Lehmann's and Ritz's bounds from two functions for a quadratic-plus-sextic potential in five dimensions

A particle in five dimensions has H = −∇² + V with V = r⁶/20 + r²/4 (ħ²/2m = 1). E₀ < E₁ < … are its levels with angular momentum ℓ = 2. Enclose E₀ and E₁ with 2 × 2 matrices.

Bounds, including those on roots, are rounded outwards (lower ones down, upper ones up). Percentage gaps come from the rounded numbers as printed.

Writing ψ = r²Yf(r), with Y a spherical harmonic, makes f a radial function in 9 dimensions, with ∇²f = f″ + 8f′/r and weight r⁸.

The harmonic potential V₀ = 4r² has levels eₙ = 2(4n + 9). Since
  V − V₀ + 25/2 = r⁶/20 − 15r²/4 + 25/2 = (r² − 5)²(r²/20 + 1/2) ≥ 0
min–max gives E₂ ≥ 34 − 25/2 = 43/2.

Put K = H − 43/2, and take χ₁ = φ = √r·e^(−r²) and χ₂ = r²φ. Then Kχ₁ = (r⁶/20 − 15r²/4 − 3/2 − 15/(4r²))φ and Kχ₂ = (r⁸/20 − 15r⁴/4 + 13r²/2 − 95/4)φ. Averaging over the normalized φ², ⟨rⁿ⁺²⟩/⟨rⁿ⟩ = (n + 10)/4, so ⟨1/r⁴⟩ = 1/3, ⟨1/r²⟩ = 1/2, ⟨r²⟩ = 5/2, ⟨r⁴⟩ = 15/2, ⟨r⁶⟩ = 105/4, ⟨r⁸⟩ = 105, ⟨r¹⁰⟩ = 945/2, ⟨r¹²⟩ = 4725/2, ⟨r¹⁴⟩ = 51975/4 and ⟨r¹⁶⟩ = 155925/2. Then
  A₁₁ = (χ₁, Kχ₁) = ⟨r⁶/20 − 15r²/4 − 3/2 − 15/(4r²)⟩ = 21/16 − 75/8 − 3/2 − 15/8 = −183/16
  A₁₂ = (χ₁, Kχ₂) = ⟨r⁸/20 − 15r⁴/4 + 13r²/2 − 95/4⟩ = 21/4 − 225/8 + 65/4 − 95/4 = −243/8
  A₂₂ = (χ₂, Kχ₂) = ⟨r¹⁰/20 − 15r⁶/4 + 13r⁴/2 − 95r²/4⟩ = 189/8 − 1575/16 + 195/4 − 475/8 = −1367/16
  B₁₁ = (Kχ₁, Kχ₁) = ⟨r¹²/400 − 3r⁸/8 − 3r⁶/20 + 219r⁴/16 + 45r²/4 + 243/8 + 45/(4r²) + 225/(16r⁴)⟩ = 189/32 − 315/8 − 63/16 + 3285/32 + 225/8 + 243/8 + 45/8 + 75/16 = 2145/16
  B₁₂ = (Kχ₁, Kχ₂) = ⟨r¹⁴/400 − 3r¹⁰/8 + r⁸/4 + 203r⁶/16 − 75r⁴/4 + 747r²/8 + 45/4 + 1425/(16r²)⟩ = 2079/64 − 2835/16 + 105/4 + 21315/64 − 1125/8 + 3735/16 + 45/4 + 1425/32 = 5811/16
  B₂₂ = (Kχ₂, Kχ₂) = ⟨r¹⁶/400 − 3r¹²/8 + 13r¹⁰/20 + 187r⁸/16 − 195r⁶/4 + 1763r⁴/8 − 1235r²/4 + 9025/16⟩ = 6237/32 − 14175/16 + 2457/8 + 19635/16 − 20475/16 + 26445/16 − 6175/8 + 9025/16 = 32275/32
and the overlaps are S = [[1, 5/2], [5/2, 15/2]]. A is negative definite, with determinant 13965/256.

Write E = 43/2 − s. Ritz's det(A + sS) = 0 is 320s² − 4952s + 13965 = 0, with roots of at least 11.765 and 3.709. Lehmann's det(B + sA) = 0 is 9310s² − 158057s + 564811 = 0, with roots of at most 11.864 and 5.114. The latter is Ritz's method for 1/K on the vectors Kχ, and gives lower bounds on E₀ and E₁, since K has no third negative level.

So 9.636 ≤ E₀ ≤ 9.735 and 16.386 ≤ E₁ ≤ 17.791, gaps of 1.3% and 18% of the numerical spacing. The uncertified numerical values are 9.6964 and 17.5456.